An exotic atom with one K⁻ and four π⁻ around a charge 5

One K⁻ and four π⁻, with masses rounded to 7/2 and 1, move in the continuum around a fixed point charge, with Coulomb forces alone: H = Σ (pᵢ²/(2mᵢ) − 5/rᵢ) + Σ 1/rᵢⱼ. The π⁻ are bosons. Bound the lowest energy E.

Final and intermediate bounds are rounded outwards (lower ones down, upper ones up). Gaps come from the printed bounds.

1. No repulsion. The 1s orbitals have exponents 35/2 and 5 and energies −175/4 and −25/2, so E ≥ −175/4 − 4·(25/2) = −93.75.

2. Pair projections. By Cauchy–Schwarz, 1/rᵢⱼ is at least 1/⟨rᵢⱼ⟩ times the projector on both being in 1s. For 1s exponents a and b, ⟨r⟩ = 3/(2a) + 3/(2b) − (3a² + 7ab + 3b²)/(2(a + b)³). With lengths in units of 1/5:
K⁻π⁻: ⟨r⟩ = 3/7 + 3/2 − (3·(7/2)² + 7·(7/2) + 3·1²)/(2·(9/2)³) ≤ 1.577, and 5/1.577 ≥ 3.170
π⁻π⁻: ⟨r⟩ = 35/16 ≤ 2.188, and 5/2.188 ≥ 2.285
Leaving 1s costs at least 32.81 for K⁻ and 9.37 for π⁻. The projectors commute, so it's enough to list the extra energy by how many of each species stay in 1s:
(1, 4): 4·3.170 + 6·2.285 = 26.39
(1, 3): 9.37 + 3·3.170 + 3·2.285 = 25.735
(1, 2): 2·9.37 + 2·3.170 + 2.285 = 27.365
(0, 4): 32.81 + 6·2.285 = 46.52
In all other cases the excitations alone cost more than the first row. The least is at (1, 3), so E ≥ −375/4 + 25.735 ≥ −68.02.

3. A trial state. The orbital e^(−ar) has ⟨p²⟩ = a² and ⟨1/r⟩ = a, and repels e^(−br) by ab(a² + 3ab + b²)/(a + b)³. Use e^(−17r) for K⁻ and e^(−3r) for π⁻.
K⁻: 17²/7 − 5·17 ≤ −43.71
π⁻: 3²/2 − 5·3 = −10.5
K⁻π⁻: ⟨1/r⟩ = 17·3·(17² + 3·17·3 + 3²)/20³ ≤ 2.876
π⁻π⁻: ⟨1/r⟩ = 5·3/8 = 1.875
E ≤ −43.71 − 4·10.5 + 4·2.876 + 6·1.875 ≤ −62.95.

Result: −68.02 ≤ E ≤ −62.95. The gap is 16.5% of the trial energy's rise above step 1, 30.8. The trial orbitals correspond to charges of about 4.86 for K⁻ and 3.00 for π⁻. Step 2 is limited by the escape of one π⁻ from 1s, which saves 0.655 against (1, 4).

Second case. One K⁻ and four π⁻, with masses rounded to 7/2 and 1, move in the continuum around a fixed point charge, with Coulomb forces alone: H = Σ (pᵢ²/(2mᵢ) − 6/rᵢ) + Σ 1/rᵢⱼ.

1. No repulsion. The 1s orbitals have exponents 21 and 6 and energies −63 and −18, so E ≥ −63 − 4·18 = −135.

2. Pair projections. With lengths in units of 1/6:
K⁻π⁻: ⟨r⟩ = 3/7 + 3/2 − (3·(7/2)² + 7·(7/2) + 3·1²)/(2·(9/2)³) ≤ 1.577, and 6/1.577 ≥ 3.804
π⁻π⁻: ⟨r⟩ = 35/16 ≤ 2.188, and 6/2.188 ≥ 2.742
Leaving 1s costs at least 47.25 for K⁻ and 13.5 for π⁻.
(1, 4): 4·3.804 + 6·2.742 = 31.668
(1, 3): 13.5 + 3·3.804 + 3·2.742 = 33.138
(1, 2): 2·13.5 + 2·3.804 + 2.742 = 37.35
(0, 4): 47.25 + 6·2.742 = 63.702
In all other cases the excitations alone cost more than the first row. The least is at (1, 4), so E ≥ −135 + 31.668 ≥ −103.34.

3. A trial state. Use e^(−21r) for K⁻ and e^(−4r) for π⁻.
K⁻: 21²/7 − 6·21 = −63
π⁻: 4²/2 − 6·4 = −16
K⁻π⁻: ⟨1/r⟩ = 21·4·(21² + 3·21·4 + 4²)/25³ ≤ 3.812
π⁻π⁻: ⟨1/r⟩ = 5·4/8 = 2.5
E ≤ −63 − 4·16 + 4·3.812 + 6·2.5 ≤ −96.75.

Result: −103.34 ≤ E ≤ −96.75. The gap is 17.2% of the trial energy's rise above step 1, 38.25. The trial orbitals correspond to charges of about 6.00 for K⁻ and 4.00 for π⁻.

Third case. Three K⁻ and two π⁻, with masses rounded to 7/2 and 1, move in the continuum around a fixed point charge, with Coulomb forces alone: H = Σ (pᵢ²/(2mᵢ) − 20/rᵢ) + Σ 1/rᵢⱼ. The K⁻ are bosons.

1. No repulsion. The 1s orbitals have exponents 70 and 20 and energies −700 and −200, so E ≥ −3·700 − 2·200 = −2500.

2. Pair projections. With lengths in units of 1/20:
K⁻K⁻: ⟨r⟩ = 35/(16·(7/2)) = 0.625, and 20/0.625 = 32
K⁻π⁻: ⟨r⟩ = 3/7 + 3/2 − (3·(7/2)² + 7·(7/2) + 3·1²)/(2·(9/2)³) ≤ 1.577, and 20/1.577 ≥ 12.68
π⁻π⁻: ⟨r⟩ = 35/16 ≤ 2.188, and 20/2.188 ≥ 9.14
Leaving 1s costs at least 525 for K⁻ and 150 for π⁻.
(3, 2): 3·32 + 6·12.68 + 9.14 = 181.22
(3, 1): 150 + 3·32 + 3·12.68 = 284.04
(2, 2): 525 + 32 + 4·12.68 + 9.14 = 616.86
In all other cases the excitations alone cost more than the first row. The least is at (3, 2), so E ≥ −2500 + 181.22 ≥ −2318.8.

3. A trial state. Use e^(−68r) for K⁻ and e^(−17r) for π⁻.
K⁻: 68²/7 − 20·68 ≤ −699.4
π⁻: 17²/2 − 20·17 = −195.5
K⁻K⁻: ⟨1/r⟩ = 5·68/8 = 42.5
K⁻π⁻: ⟨1/r⟩ = 68·17·(68² + 3·68·17 + 17²)/85³ ≤ 15.78
π⁻π⁻: ⟨1/r⟩ = 5·17/8 ≤ 10.63
E ≤ −3·699.4 − 2·195.5 + 3·42.5 + 6·15.78 + 10.63 ≤ −2256.3.

Result: −2318.8 ≤ E ≤ −2256.3. The gap is 25.6% of the trial energy's rise above step 1, 243.7. The trial orbitals correspond to charges of about 19.4 for K⁻ and 17.0 for π⁻.

Fourth case. Three K⁻ and two π⁻, with masses rounded to 7/2 and 1, move in the continuum around a fixed point charge, with Coulomb forces alone: H = Σ (pᵢ²/(2mᵢ) − 30/rᵢ) + Σ 1/rᵢⱼ. The K⁻ are bosons.

1. No repulsion. The 1s orbitals have exponents 105 and 30 and energies −1575 and −450, so E ≥ −3·1575 − 2·450 = −5625.

2. Pair projections. With lengths in units of 1/30:
K⁻K⁻: ⟨r⟩ = 35/(16·(7/2)) = 0.625, and 30/0.625 = 48
K⁻π⁻: ⟨r⟩ = 3/7 + 3/2 − (3·(7/2)² + 7·(7/2) + 3·1²)/(2·(9/2)³) ≤ 1.577, and 30/1.577 ≥ 19.02
π⁻π⁻: ⟨r⟩ = 35/16 ≤ 2.188, and 30/2.188 ≥ 13.71
Leaving 1s costs at least 1181.2 for K⁻ and 337.5 for π⁻.
(3, 2): 3·48 + 6·19.02 + 13.71 = 271.83
(3, 1): 337.5 + 3·48 + 3·19.02 = 538.56
(2, 2): 1181.2 + 48 + 4·19.02 + 13.71 = 1318.99
In all other cases the excitations alone cost more than the first row. The least is at (3, 2), so E ≥ −5625 + 271.83 ≥ −5353.2.

3. A trial state. Use e^(−103r) for K⁻ and e^(−27r) for π⁻.
K⁻: 103²/7 − 30·103 ≤ −1574.4
π⁻: 27²/2 − 30·27 = −445.5
K⁻K⁻: ⟨1/r⟩ = 5·103/8 ≤ 64.38
K⁻π⁻: ⟨1/r⟩ = 103·27·(103² + 3·103·27 + 27²)/130³ ≤ 24.92
π⁻π⁻: ⟨1/r⟩ = 5·27/8 ≤ 16.88
E ≤ −3·1574.4 − 2·445.5 + 3·64.38 + 6·24.92 + 16.88 ≤ −5254.6.

Result: −5353.2 ≤ E ≤ −5254.6. The gap is 26.6% of the trial energy's rise above step 1, 370.4. The trial orbitals correspond to charges of about 29.4 for K⁻ and 27.0 for π⁻. Each particle outside 1s adds at least 266 in step 2, where (3, 1) is the cheapest of all cases, so their mean number in the ground state is at most 98.6/266 ≤ 0.38.